The fourth gap of the optical superlattice 5 cos 2x + 6 cos 4x − 3 cos 8x

An atom on the infinite line has H = −d²/dx² + V with V = 5 cos 2x + 6 cos 4x − 3 cos 8x, of period π, in recoil units. Bound the gap between bands 4 and 5.

Bounds are rounded outwards (lower ones down, upper ones up). Percentages, and bounds on the gap for this V, come from the printed numbers.

V is even, so by Floquet theory gap n lies between the levels aₙ and bₙ that grow out of cos nx and sin nx. Here they are a₄ and b₄, of period π. Subdividing the period proves V ≥ v = −9.18, against −14 from the amplitudes alone.

a₄ is the third level among 1, cos 2x, cos 4x, …, where
V × 1 = 5 cos 2x + 6 cos 4x − 3 cos 8x
V cos 2x = 2.5 + 3 cos 2x + 2.5 cos 4x + 1.5 cos 6x − 1.5 cos 10x
V cos 4x = 3 + 2.5 cos 2x − 1.5 cos 4x + 2.5 cos 6x + 3 cos 8x − 1.5 cos 12x
V cos 6x = 1.5 cos 2x + 2.5 cos 4x + 2.5 cos 8x + 3 cos 10x − 1.5 cos 14x
V cos 8x = −1.5 + 3 cos 4x + 2.5 cos 6x + 2.5 cos 10x + 3 cos 12x − 1.5 cos 16x
Twice the mean of f(H − E)g, for f and g up to cos 8x, is the matrix

  [−2E, 5, 6, 0, −3]
  [5, 7 − E, 2.5, 1.5, 0]
  [6, 2.5, 14.5 − E, 2.5, 3]
  [0, 1.5, 2.5, 36 − E, 2.5]
  [−3, 0, 3, 2.5, 64 − E]

At E = 16.393 its pivots in Gaussian elimination (exact in sign) are −32.8, −8.63, 0.556, 2.67 and −0.398. As three are negative, min–max gives a₄ < 16.393. On the omitted waves H − E ≥ q² + v − E, where q ≥ 10 is the wave number. So the Schur complement is at least the matrix minus Σ uuᵀ/(q² + v − E), with u each wave's column of couplings. For the lower bound take E = 16.361:

omitted | u | denominator
cos 10x | (0, −1.5, 0, 3, 2.5) | 100 − 9.18 − 16.361 = 74.459
cos 12x | (0, 0, −1.5, 0, 3) | 144 − 9.18 − 16.361 = 118.459
cos 14x | (0, 0, 0, −1.5, 0) | 196 − 9.18 − 16.361 = 170.459
cos 16x | (0, 0, 0, 0, −1.5) | 256 − 9.18 − 16.361 = 230.459

The entries that change are
(2, 2): −9.361 − 2.25/74.459 ≈ −9.391218
(2, 4): 1.5 + 4.5/74.459 ≈ 1.560436
(2, 5): 0 + 3.75/74.459 ≈ 0.050363
(3, 3): −1.861 − 2.25/118.459 ≈ −1.879994
(3, 5): 3 + 4.5/118.459 ≈ 3.037988
(4, 4): 19.639 − 9/74.459 − 2.25/170.459 ≈ 19.504928
(4, 5): 2.5 − 7.5/74.459 ≈ 2.399273
(5, 5): 47.639 − 6.25/74.459 − 9/118.459 − 2.25/230.459 ≈ 47.469322

The pivots become −32.7, −8.63, 0.573, 2.83 and 0.699. As only two are negative, a₄ ≥ 16.361.

b₄ is the second level among sin 2x, sin 4x, sin 6x, …, where
V sin 2x = −3 sin 2x + 2.5 sin 4x + 4.5 sin 6x − 1.5 sin 10x
V sin 4x = 2.5 sin 2x + 1.5 sin 4x + 2.5 sin 6x + 3 sin 8x − 1.5 sin 12x
V sin 6x = 4.5 sin 2x + 2.5 sin 4x + 2.5 sin 8x + 3 sin 10x − 1.5 sin 14x
V sin 8x = 3 sin 4x + 2.5 sin 6x + 2.5 sin 10x + 3 sin 12x − 1.5 sin 16x
V sin 10x = −1.5 sin 2x + 3 sin 6x + 2.5 sin 8x + 2.5 sin 12x + 3 sin 14x − 1.5 sin 18x
Up to sin 10x the matrix is

  [1 − E, 2.5, 4.5, 0, −1.5]
  [2.5, 17.5 − E, 2.5, 3, 0]
  [4.5, 2.5, 36 − E, 2.5, 3]
  [0, 3, 2.5, 64 − E, 2.5]
  [−1.5, 0, 3, 2.5, 100 − E]

At E = 17.224 its pivots are −16.2, 0.661, 4.60, 1.93 and −10.2. As two are negative, b₄ < 17.224. For the lower bound take E = 17.2:

omitted | u | denominator
sin 12x | (0, −1.5, 0, 3, 2.5) | 144 − 9.18 − 17.2 = 117.62
sin 14x | (0, 0, −1.5, 0, 3) | 196 − 9.18 − 17.2 = 169.62
sin 16x | (0, 0, 0, −1.5, 0) | 256 − 9.18 − 17.2 = 229.62
sin 18x | (0, 0, 0, 0, −1.5) | 324 − 9.18 − 17.2 = 297.62

The entries that change are
(2, 2): 0.3 − 2.25/117.62 ≈ 0.280871
(2, 4): 3 + 4.5/117.62 ≈ 3.038259
(2, 5): 0 + 3.75/117.62 ≈ 0.031882
(3, 3): 18.8 − 2.25/169.62 ≈ 18.786735
(3, 5): 3 + 4.5/169.62 ≈ 3.026530
(4, 4): 46.8 − 9/117.62 − 2.25/229.62 ≈ 46.713684
(4, 5): 2.5 − 7.5/117.62 ≈ 2.436235
(5, 5): 82.8 − 6.25/117.62 − 9/169.62 − 2.25/297.62 ≈ 82.686243

The pivots become −16.2, 0.667, 4.73, 2.13 and 7.41. As only one is negative, b₄ ≥ 17.2.

So 0.807 ≤ b₄ − a₄ ≤ 0.863. With other numbers of waves in each sector:

waves | a₄ | b₄ | uncertainty/gap | time
3 | [16.02, 16.84] | [17.17, 17.38] | 123% | 2 ms
4 | [16.352, 16.452] | [17.199, 17.231] | 16% | 2 ms
5 | [16.361, 16.393] | [17.200, 17.224] | 6.7% | 2 ms
6 | [16.363, 16.381] | [17.20209, 17.20265] | 2.2% | 2 ms
7 | [16.36508, 16.36553] | [17.202127, 17.202191] | 0.061% | 2 ms
8 | [16.365103, 16.365137] | [17.2021290, 17.2021315] | 0.0044% | 6 ms
9 | [16.3651046, 16.3651072] | [17.2021290, 17.2021303] | 0.00047% | 6 ms

The gap therefore lies in [0.8370218, 0.8370257]. Against b₄ ≈ 17.20213, the upper bound from five waves, 17.22325, is 0.02112 too high and the lower one, 17.20062, is 0.00151 too low. Using the smallest denominator throughout would leave it 0.00171 too low. Aronszajn's projection of V − v on the same waves leaves it 0.00108 too low.

Perturbatively, a₄ − b₄ is about twice the amplitude for scattering from wave number −4 to 4. Keeping only forward steps:
−4 → −2 → 0 → 2 → 4: 2.5×2.5×2.5×2.5/(12×16×12) ≈ 0.0170
−4 → −2 → 0 → 4: 2.5×2.5×3/(12×16) ≈ 0.0977
−4 → −2 → 2 → 4: 2.5×3×2.5/(12×12) ≈ 0.130
−4 → 0 → 2 → 4: 3×2.5×2.5/(16×12) ≈ 0.0977
−4 → 0 → 4: 3×3/16 ≈ 0.563
−4 → 4: −1.5
Twice their sum is about −1.19, which is 1.42 times the true value.

Changing one amplitude:

amplitude of cos 8x | a₄ − b₄
3 | [4.03, 4.04]
0 | [1.57, 1.58]
−1.5 | [0.362, 0.363]
−3 | [−0.838, −0.837]
−6 | [−3.20, −3.19]
−9 | [−5.53, −5.52]

The change of sign proves that gap 4 closes for some amplitude between −3 and −1.5.